23 free fermions in a dodecomino

· · · · A · ·
· · · B C D E
F G H I J · ·
· K · L · · ·

A to L are unit squares. Spinless fermions fill the lowest 23 levels λₙ of the continuum −∇² in their union, which has hard walls. Bound each level and the total energy. What would spin change?

Bounds are rounded outwards (lower ones down, upper ones up). Gaps and percentages come from the printed bounds.

With area 12, the Li–Yau bound on the sum is 2π×23²/12 ≥ 276.9. Cutting the region into rectangles, and freeing each side that isn't entirely wall, lowers every level. A rectangle's levels are π² times the sum of (half-waves/length)² along x and y:

piece | size | hard on | levels/π²
A | 1×1 | left, right, top | 1 + (1/2)² = 5/4; too high: 1 + (3/2)² = 13/4
BI | 1×2 | top | 0 + (1/4)² = 1/16; 0 + (3/4)² = 9/16; 1 + (1/4)² = 17/16; 0 + (5/4)² = 25/16; 1 + (3/4)² = 25/16; 1 + (5/4)² = 41/16; too high: 0 + (7/4)² = 49/16
CJ | 1×2 | bottom | 0 + (1/4)² = 1/16; 0 + (3/4)² = 9/16; 1 + (1/4)² = 17/16; 0 + (5/4)² = 25/16; 1 + (3/4)² = 25/16; 1 + (5/4)² = 41/16; too high: 0 + (7/4)² = 49/16
DE | 2×1 | right, bottom, top | (1/4)² + 1 = 17/16; (3/4)² + 1 = 25/16; (5/4)² + 1 = 41/16; too high: (1/4)² + 2² = 65/16
FG | 2×1 | left, top | (1/4)² + (1/2)² = 5/16; (3/4)² + (1/2)² = 13/16; (5/4)² + (1/2)² = 29/16; (1/4)² + (3/2)² = 37/16; too high: (3/4)² + (3/2)² = 45/16
H | 1×1 | bottom, top | 0 + 1 = 1; 1 + 1 = 2; too high: 0 + 2² = 4
K, L | 1×1 | left, right, bottom | 1 + (1/2)² = 5/4; too high: 1 + (3/2)² = 13/4

Hard partitions raise every level:

piece | size | levels/π²
A, K, L | 1×1 | 1 + 1 = 2; too high: 1 + 2² = 5
BCIJ | 2×2 | (1/2)² + (1/2)² = 1/2; (1/2)² + 1 = 5/4; 1 + (1/2)² = 5/4; 1 + 1 = 2; (1/2)² + (3/2)² = 5/2; (3/2)² + (1/2)² = 5/2; 1 + (3/2)² = 13/4; (3/2)² + 1 = 13/4; (1/2)² + 2² = 17/4; 2² + (1/2)² = 17/4; too high: (3/2)² + (3/2)² = 9/2
DE | 2×1 | (1/2)² + 1 = 5/4; 1 + 1 = 2; (3/2)² + 1 = 13/4; (1/2)² + 2² = 17/4; too high: 1 + 2² = 5
FGH | 3×1 | (1/3)² + 1 = 10/9; (2/3)² + 1 = 13/9; 1 + 1 = 2; (4/3)² + 1 = 25/9; (5/3)² + 1 = 34/9; (1/3)² + 2² = 37/9; too high: (2/3)² + 2² = 40/9

Crouzeix–Raviart levels μₙ on triangles of diameter at most h give 1/λₙ ≤ 1/μₙ + (0.1893h)² (Liu). This proves λ₂₅ ≥ 38.5, which lets the Lehmann–Goerisch method turn 24 piecewise polynomial Ritz functions into lower bounds. Level by level, there are four lower bounds and two upper ones:

n | ≥ cut | ≥ enclosing 7×4 box | ≥ Liu | ≥ Lehmann | ≤ Ritz | ≤ partitioned
1 | 0.61 | 0.81 | 3.90 | 3.9471 | 3.9472 | 4.94
2 | 0.61 | 1.42 | 7.22 | 7.3203 | 7.3205 | 10.97
3 | 3.08 | 2.42 | 8.07 | 8.1665 | 8.1667 | 12.34
4 | 5.55 | 2.66 | 10.58 | 10.6793 | 10.6794 | 12.34
5 | 5.55 | 3.27 | 11.40 | 11.5045 | 11.5047 | 12.34
6 | 8.01 | 3.83 | 12.27 | 12.3535 | 12.3536 | 14.26
7 | 9.86 | 4.28 | 13.27 | 13.3739 | 13.3740 | 19.74
8 | 10.48 | 5.65 | 14.92 | 15.0340 | 15.0341 | 19.74
9 | 10.48 | 5.69 | 15.59 | 15.7144 | 15.7146 | 19.74
10 | 10.48 | 5.75 | 15.99 | 16.1258 | 16.1259 | 19.74
11 | 12.33 | 6.35 | 17.61 | 17.7579 | 17.7581 | 19.74
12 | 12.33 | 7.36 | 19.60 | 19.7392 | 19.7393 | 19.74
13 | 12.33 | 7.50 | 21.41 | 21.6748 | 21.6750 | 24.68
14 | 15.42 | 7.86 | 22.40 | 22.6606 | 22.6608 | 24.68
15 | 15.42 | 8.77 | 22.68 | 22.9238 | 22.9240 | 27.42
16 | 15.42 | 9.71 | 25.28 | 25.5975 | 25.5977 | 32.08
17 | 15.42 | 10.07 | 26.42 | 26.7588 | 26.7592 | 32.08
18 | 15.42 | 10.48 | 28.74 | 29.1260 | 29.1264 | 32.08
19 | 17.88 | 10.58 | 29.83 | 30.2442 | 30.2449 | 37.29
20 | 19.73 | 10.67 | 31.68 | 32.2537 | 32.2545 | 40.58
21 | 22.82 | 11.68 | 32.93 | 33.3993 | 33.4007 | 41.95
22 | 25.29 | 12.33 | 34.83 | 35.3920 | 35.3950 | 41.95
23 | 25.29 | 12.80 | 36.13 | 36.8089 | 36.8150 | 41.95

Below, bracketing sums the cut and partitioned columns, and the finer Liu row and the last row sum theirs. The other rows are separate runs. Rows with a polynomial degree use Lehmann–Goerisch and Ritz, on meshes that are plain or graded towards the re-entrant corners. Liu's totals are compared with the last upper bound.

method | size | total ≥ | total ≤ | gap/upper | time
bracketing | 8 and 6 pieces | 289 | 563 | 49% | –
Liu, h = 0.35 | 528 edges | 399.2 | – | 15% | 60 ms
Liu, h = 0.088 | 9024 edges | 462.7 | – | 1.3% | 1.2 s
degree 2 | 145 functions | no bound, as Ritz value 24 is 41.96 | 500.1 | – | 10 ms
degree 3 | 361 functions | no bound, as Ritz value 24 is 38.69 | 471.0 | – | 20 ms
degree 3, graded | 1177 functions | no bound, as Ritz value 24 is 38.51 | 469.4 | – | 50 ms
degree 5, graded | 5721 functions | 468.556 | 468.572 | 0.0034% | 0.7 s

With spin ½, the 23 particles can share orbitals.

up, down | lower | upper | share of the polarized energy
22, 1 | 435.69 | 435.71 | 93%
21, 2 | 407.62 | 407.63 | 87%
20, 3 | 382.38 | 382.40 | 82%
19, 4 | 360.81 | 360.82 | 77%
18, 5 | 342.07 | 342.08 | 73%
17, 6 | 325.30 | 325.31 | 69%
16, 7 | 311.91 | 311.93 | 67%
15, 8 | 301.35 | 301.36 | 64%
14, 9 | 294.14 | 294.15 | 63%
13, 10 | 287.61 | 287.62 | 61%
12, 11 | 283.69 | 283.70 | 61%